Stark shift of methyl hydroperoxide at 300 kV/cm

Treat methyl hydroperoxide (SMILES COO), with the dihedral C–O–O–H near 125°, as a rigid rotor with principal axes a, b and c, ignoring nuclear spin and any torsion or inversion (whose tunnelling can average away a component of a real dipole). Its calculated dipole (B3LYP/def2-SVPD) is 0.65 D along the a axis, 0.33 D along the b axis and 1.27 D along the c axis. With no angular momentum about the field, a state is a function of the field's direction n = (x, y, z) in the frame (a, b, c). In GHz, with its rounded rotational constants, a coupling of 0.5034 per D·kV/cm and L = −i n×∇ on the unit sphere,

H = 44 L_x² + 10.5 L_y² + 9.13 L_z² − 98x − 50y − 192z.

Bound its lowest eigenvalue E, and how well 300 kV/cm orients the dipole. All claims are about this model, not about experiment.

Bounds, including derived ones and any figure marked "at least", are rounded outwards (lower ones down, upper ones up), and the field term's minimum is rounded down. Gaps and percentages come from the printed bounds.

The field term alone gives E ≥ −221.288. To use the kinetic energy, take Barta's bound E ≥ min Hψ/ψ with ψ = exp(k·n). The linear part of this local energy is (19.63k_x − 98)x + (53.13k_y − 50)y + (54.5k_z − 192)z, and the rest is −44(n×k)_x² − 10.5(n×k)_y² − 9.13(n×k)_z². Cancelling the linear part, with k ≈ (4.99, 0.941, 3.52), proves E ≥ −816, worse than before. The better choice k = (1, 0.345, 1.31) has

Hψ/ψ ≈ −78.37x − 31.67y − 120.61z − 19.11x² + 6.3xy + 27.51xz − 84.64y² + 39.77yz − 15.74z².

Add 90.2(x² + y² + z² − 1), which is zero, and complete the squares:

71.09(x + 0.04431y + 0.1935z − 0.5512)² + 5.422(y + 3.555z − 2.6)² + 3.271(z − 0.794)² − 150.52.

Done in exact fractions, this gives E ≥ −150.6.

From above, k = (1.3, 0.5, 1.8) has |⟨n⟩| = coth 2|k| − 1/(2|k|) = 0.780535, with |k| = 2.27596, and energy (0.780535/2.27596)(9.815·1.3² + 26.565·0.5² + 27.25·1.8² − 98·1.3 − 50·0.5 − 192·1.8). Hence E ≤ −132.5.

For a convergent ladder, keep the spherical harmonics up to J, and within the rest replace the field term by its minimum, about −221.288. That lowers H and leaves only shell J + 1 coupled; higher shells lie above 9.13(J + 2)(J + 3) − 221.288. At J = 0 the coupled levels solve E = −98²/[3(−201.7 − E)] − 50²/[3(−168.2 − E)] − 192²/[3(−166.8 − E)], and the bound is the least of all these.

J | lower | Ritz (upper) | gap/|E| | time
0 | −245 | 0 | 182% | 5 ms
1 | −196 | −106 | 67% | 5 ms
2 | −152 | −130 | 16% | 5 ms
3 | −135.1 | −133.9 | 0.89% | 8 ms
4 | −134.347 | −134.299 | 0.036% | 7 ms
5 | −134.3261 | −134.3245 | 0.0012% | 8 ms
6 | −134.32557 | −134.32553 | 3.0×10⁻⁵% | 10 ms
7 | −134.32556 | −134.32555 | 7.4×10⁻⁶% | 10 ms

So the exponentials miss E by 12% from below and 1.4% from above, and the ladder passes them at J = 3 and J = 3. Second-order perturbation theory, −(98²/19.63 + 50²/53.13 + 192²/54.5)/3 = −404, is too low by at least 260. Harmonic libration about the field, with quanta 67.88 and 128.3, gives half their sum less 221.288, or −123.2, too high by at least 11. Taken alone, the dipole along a gives [−59.221, −59.220], the dipole along b gives [−13.505, −13.504] and the dipole along c gives [−106.11, −106.10]; their sum is too low by at least 44.

E is concave in the field, and its slope against the relative field is −√(98² + 50² + 192²)⟨cos⟩, for the angle between dipole and field. At 297 and 303 kV/cm it is at least −132.6098 and −136.0439, against at most −134.3255 midway. So (−132.6098 + 134.3255)/0.01 ≤ √(98² + 50² + 192²)⟨cos⟩ ≤ (−134.3255 + 136.0439)/0.01, and for methyl hydroperoxide ⟨cos⟩ lies in [0.7753, 0.7766]. The last Ritz state has ⟨n⟩ = (0.444, 0.165, 0.624), uncertified, for a dipole along (0.443, 0.226, 0.868). The next eigenvalue of this H, 19.63 above E without a field, lies in [−71.44746, −71.44744] by the last row's matrices, which is 62.8780 to 62.8782 above it.

Gaps and ratios use the printed bounds unless stated. Intermediate decimals and uncertified values are each rounded from full precision. The comparisons with E use the table's best bounds, which are tighter than the worked exponentials'.